Counting the levels of a sum of two powers

In the continuum in three dimensions, H = −∇² + V(r) (ħ = 1, mass ½), with V(r) = r³ + 4√r. For E = 26, 20 and 14, limit the number N(ℓ) of levels below E with angular momentum ℓ, and the total Σ(2ℓ + 1)N(ℓ).

Limits and their constants are rounded outwards to the digits shown (lower ones down, upper ones up), before being turned into whole counts. The tables' limits and the percentages come from the printed numbers.

In t = ln r, N(ℓ) counts the levels of −d²/dt² − q below −λ², where λ = ℓ + ½ and q = r²(E − V). At E = 26, q = 26r² − 4r^(5/2) − r⁵, which peaks at r ≈ 2.0 and vanishes at 2.69. As q ≤ 49.45 ≤ 7.5², only ℓ ≤ 6 can count (Hardy). Each nodal interval needs its own share of ∫q₊^p dt, where q₊ = max(q, 0) (Bargmann for p = 1, otherwise Glaser–Martin–Grosse–Thirring):
∫q₊ dt ≈ 46.910, times 1/2, gives N ≤ 23.46/λ
∫q₊² dt ≈ 1525.9, times 3/16, gives N ≤ 286.2/λ³
∫q₊⁴ dt ≈ 2537100, times 945/8192, gives N ≤ 292700/λ⁷
∫√q₊ dt ≈ 10.657, times 2/π, gives N ≤ 6.79, as V is monotonic (Calogero–Cohn)
Solvable wells in t, with y ∝ r^b, give both limits. Morse's c + A(2y − y²) has ⌈(√A − √(λ² − c))/|b| − ½⌉ levels. A negative count means none. Interval arithmetic proves:
(a) Aimed at ℓ = 0, y = (r/2)^(5/2) allows q ≥ 49(2y − y²), so N ≥ ⌈2.300 − 2λ/5⌉.
(b) Aimed at ℓ = 0, y = (r/2)² allows q ≤ 0.01 + 50(2y − y²), so N ≤ ⌈3.036 − √(λ² − 0.01)/2⌉.
The table has the three integral limits that depend on λ, which are to be rounded down, and the lettered ones, which are to be rounded up. Then come the range that all the limits prove, Calogero and Cohn's included, and the true N from a validated node count.
ℓ | p=1 | p=2 | p=4 | (a) | (b) | proved | N
0 | 46.92 | 2290 | 37500000 | 2.10 | 2.80 | 3 | 3
1 | 15.7 | 84.8 | 17200 | 1.70 | 2.29 | 2–3 | 3
2 | 9.39 | 18.4 | 480 | 1.30 | 1.79 | 2 | 2
3 | 6.71 | 6.68 | 45.5 | 0.90 | 1.29 | 1–2 | 2
4 | 5.22 | 3.15 | 7.84 | 0.50 | 0.79 | 1 | 1
5 | 4.27 | 1.73 | 1.93 | 0.10 | 0.29 | 1 | 1
6 | 3.61 | 1.05 | 0.60 | −0.30 | −0.21 | 0 | 0
The total, 56, is bracketed by 3 + 6 + 10 + 7 + 9 + 11 = 46 and 3 + 9 + 10 + 14 + 9 + 11 = 56. For ℓ ≤ 6, Bargmann alone allows 306, and all the integrals 134. Numerically, as λ rises from ½, N drops at λ ≈ 1.78, 3.83 and 5.95. These have Σλ ≈ 11.56 and Σλ³ ≈ 272.5, which are 49% and 95% of their Lieb–Thirring limits, 23.46 and 286.2.

At E = 20, q = 20r² − 4r^(5/2) − r⁵, which peaks at r ≈ 1.7 and vanishes at 2.40. As q ≤ 28.64 ≤ 5.5², only ℓ ≤ 4 can count. The integrals are about 27.397, 516.16, 287740 and 8.1727, so N ≤ 13.70/λ, 96.78/λ³, 33200/λ⁷ and 5.21.
(a) Aimed at ℓ = 0, y = (r/1.7)^(5/2) allows q ≥ 28(2y − y²), so N ≥ ⌈1.616 − 2λ/5⌉.
(b) Aimed at ℓ = 0, y = (r/1.8)² allows q ≤ 0.01 + 30(2y − y²), so N ≤ ⌈2.239 − √(λ² − 0.01)/2⌉.
ℓ | p=1 | p=2 | p=4 | (a) | (b) | proved | N
0 | 27.4 | 775 | 4250000 | 1.41 | 1.995 | 2 | 2
1 | 9.14 | 28.7 | 1950 | 1.01 | 1.50 | 2 | 2
2 | 5.48 | 6.20 | 54.4 | 0.61 | 0.991 | 1 | 1
3 | 3.92 | 2.26 | 5.17 | 0.21 | 0.49 | 1 | 1
4 | 3.05 | 1.07 | 0.89 | −0.19 | −0.01 | 0 | 0
The total is exactly 2 + 6 + 5 + 7 = 20.

At E = 14, q = 14r² − 4r^(5/2) − r⁵, which peaks at r ≈ 1.5 and vanishes at 2.03. As q ≤ 12.91 ≤ 4.5², only ℓ ≤ 3 can count. The integrals are about 12.558, 106.724, 12094 and 5.5692, so N ≤ 6.279/λ, 20.02/λ³, 1396/λ⁷ and 3.55.
(a) Aimed at ℓ = 0, y = (r/1.5)^(5/2) allows q ≥ 12(2y − y²), so N ≥ ⌈0.885 − 2λ/5⌉.
(b) Aimed at ℓ = 0, y = (r/1.5)² allows q ≤ 0.05 + 13(2y − y²), so N ≤ ⌈1.303 − √(λ² − 0.05)/2⌉.
ℓ | p=1 | p=2 | p=4 | (a) | (b) | proved | N
0 | 12.6 | 161 | 179000 | 0.68 | 1.08 | 1–2 | 2
1 | 4.19 | 5.94 | 81.8 | 0.28 | 0.57 | 1 | 1
2 | 2.52 | 1.29 | 2.29 | −0.12 | 0.06 | 0–1 | 1
3 | 1.80 | 0.47 | 0.22 | −0.52 | −0.44 | 0 | 0
The total, 10, is bracketed by 1 + 3 = 4 and 2 + 3 + 5 = 10.